Sturm sequences for a spin-1 condensate of ten atoms

Three boson modes hold 10 atoms with n₊ = n₋, and H = Un₀n₊ + δn₊ + g(a₊†a₋†a₀² + h.c.). Enclose the two lowest levels E₀ and E₁ for
  (a) U = −2, δ = 8, g = 3
  (b) U = −1, δ = −1, g = 2
  (c) U = −2, δ = −3, g = 1
  (d) U = 2, δ = −6, g = 1

Bounds are rounded outwards (lower ones down, upper ones up), and square roots are rounded up. Percentages come from the rounded numbers as printed, and are rounded up.

(a) In the states with n₊ = k, for k = 0 to 5, H is tridiagonal, and the squared element from k to k + 1 is cₖ = g²(k + 1)²(10 − 2k)(9 − 2k). The diagonal is d = (0, −8, −8, 0, 16, 40), and c = (810, 2016, 2430, 1728, 450). With √c ≤ (28.5, 44.9, 49.3, 41.6, 21.3), Gershgorin gives E₀ ≥ −102.2. Gaussian elimination writes H − E as a sum of squares, weighted by the pivots q₀ = d₀ − E and qₖ₊₁ = dₖ₊₁ − E − cₖ/qₖ. By Sylvester's law of inertia, as many are negative as there are levels below E. They are exact fractions, shown rounded:
E | pivots (rounded) | levels below E
−81 | 81.00, 63.00, 41.00, 21.73, 17.48, 95.26 | 0
−80 | 80.00, 61.88, 39.42, 18.35, 1.85, −123.49 | 1
−35 | 35.00, 3.86, −495.67, 39.90, 7.69, 16.52 | 1
−34 | 34.00, 2.18, −900.27, 36.70, 2.91, −80.40 | 2
So −81 < E₀ < −80 and −35 < E₁ < −34. E₁ − E₀ is 46 to within 2.2%.

(b) The diagonal is d = (0, −9, −14, −15, −12, −5), and c = (360, 896, 1080, 768, 200). With √c ≤ (19, 30, 32.9, 27.8, 14.2), Gershgorin gives E₀ ≥ −76.9.
E | pivots (rounded) | levels below E
−65 | 65.00, 50.46, 33.24, 17.51, 9.15, 38.13 | 0
−64 | 64.00, 49.38, 31.85, 15.09, 1.12, −119.53 | 1
−35 | 35.00, 15.71, −36.02, 49.98, 7.64, 3.81 | 1
−34 | 34.00, 14.41, −42.17, 44.61, 4.78, −12.81 | 2
So −65 < E₀ < −64 and −35 < E₁ < −34. E₁ − E₀ is 30 to within 3.4%.

(c) The diagonal is d = (0, −19, −30, −33, −28, −15), and c = (90, 224, 270, 192, 50). With √c ≤ (9.5, 15, 16.5, 13.9, 7.1), Gershgorin gives E₀ ≥ −63.4.
E | pivots (rounded) | levels below E
−55.1 | 55.10, 34.47, 18.60, 7.58, 1.79, 12.10 | 0
−55 | 55.00, 34.36, 18.48, 7.39, 1.02, −8.94 | 1
−36.2 | 36.20, 14.71, −9.02, 33.12, 2.40, 0.39 | 1
−36.1 | 36.10, 14.61, −9.24, 32.34, 2.16, −2.02 | 2
So −55.1 < E₀ < −55 and −36.2 < E₁ < −36.1. E₁ − E₀ is 18.9 to within 0.6%.

(d) The diagonal is d = (0, 10, 12, 6, −8, −30), and c = (90, 224, 270, 192, 50). With √c ≤ (9.5, 15, 16.5, 13.9, 7.1), Gershgorin gives E₀ ≥ −37.1.
E | pivots (rounded) | levels below E
−32.7 | 32.70, 39.95, 39.09, 31.79, 18.66, 0.02 | 0
−32.6 | 32.60, 39.84, 38.98, 31.67, 18.54, −0.10 | 1
−19 | 19.00, 24.26, 21.77, 12.60, −4.24, 0.79 | 1
−18.9 | 18.90, 24.14, 21.62, 12.41, −4.57, −0.16 | 2
So −32.7 < E₀ < −32.6 and −19 < E₁ < −18.9. E₁ − E₀ is 13.7 to within 0.8%.